Particular solutions in a convex pentagon

The vertices are A(0, 0), B(2, 0), C(3, 2), D(1, 2) and E(0, 1), anticlockwise. Enclose the lowest eigenvalues of the continuum −∇² with hard walls.

Bounds are rounded outwards (lower ones down, upper ones up), and the relative error ε is rounded up.

In polar coordinates about a corner, with θ = 0 on the next side and continuous across the polygon, write [ν] = J_ν(2.15r) sin νθ. If ν is a multiple of 180°/angle, this vanishes on both adjacent sides. The sum u of the terms below solves −∇²u = 2.15²u exactly, and is fitted to be small on the walls. Every fit starts from an accurate finite-element estimate of the level.

corner | angle | terms | r, θ at (1.4, 1) | value there
A | 90° | −0.04[2] + 0.21[4] | 1.720, 35.5° | 0.014
B | 116.57° | −0.51[1.544] + 3.77[3.088] + 1.5[4.633] | 1.166, 57.5° | −0.285
C | 63.43° | 3.27[2.838] + 4.5[5.675] | 1.887, 32.0° | 1.433
D | 135° | 1.4[4/3] + 0.27[8/3] + 4.16[4] − 1.22[16/3] | 1.077, 66.8° | 0.524
E | 135° | 0.35[4/3] + 2.34[8/3] − 4.43[4] − 1.97[16/3] | 1.400, 90.0° | −0.686

side | u at its midpoint, corner by corner | proved bound on its size along the side
AB | −1.212 + 0.223 + 0.965 = −0.024 | 0.036
BC | 0.085 + 0.808 − 0.914 = −0.021 | 0.036
CD | 0.0103 + 1.8557 − 1.8646 = 0.0014 | 0.018
DE | −0.0494 − 1.2309 + 1.2869 = 0.0066 | 0.018
EA | −0.792 + 0.002 + 0.802 = 0.012 | 0.031

On the disc of radius 0.95 about (1.4, 1), the angular mean of u is 1.000 J₀(2.15r), whose square integrates to 1.000²π×0.95²(J₀² + J₁²), with J₀ = 0.199 and J₁ = 0.574 at the rim. So ‖u‖ ≥ 1.02. Then ε = (wall maximum)√area/‖u‖ ≤ 0.036√4.5/1.02 ≤ 0.075, and Moler–Payne puts a level between 2.15²/(1 ± ε), in [4.30, 5.00]. It is λ₁, since finite elements prove λ₂ ≥ 9.59. Longer sums, with the wavenumber refitted, give:

terms | relative error ε | lower | upper | time
16 | 0.069 | 4.31 | 4.96 | 0.1 s
24 | 0.00034 | 4.6330 | 4.6363 | 0.1 s
32 | 6.7×10⁻⁶ | 4.634609 | 4.634672 | 0.2 s
40 | 4.0×10⁻⁷ | 4.6346382 | 4.6346420 | 0.2 s

With one corner left out and all 32 terms placed at the others, ε is 0.020 without D (ν = 4/3), 0.013 without E (ν = 4/3), 0.011 without B (ν = 1.544), 0.00011 without A (ν = 2) and 6.7×10⁻⁵ without C (ν = 2.838).

Higher levels are enclosed in the same way, and numbered by finite-element bounds on their neighbours.

level | the one before ≤ | the next ≥ | ε, 40 terms | enclosure
2 | 4.64 | 13.3 | 5.4×10⁻⁶ | 9.67975 to 9.67986
3 | 9.68 | 15.6 | 2.5×10⁻⁶ | 13.486888 to 13.486956
4 | 13.5 | 21.7 | 2.2×10⁻⁵ | 15.88608 to 15.88679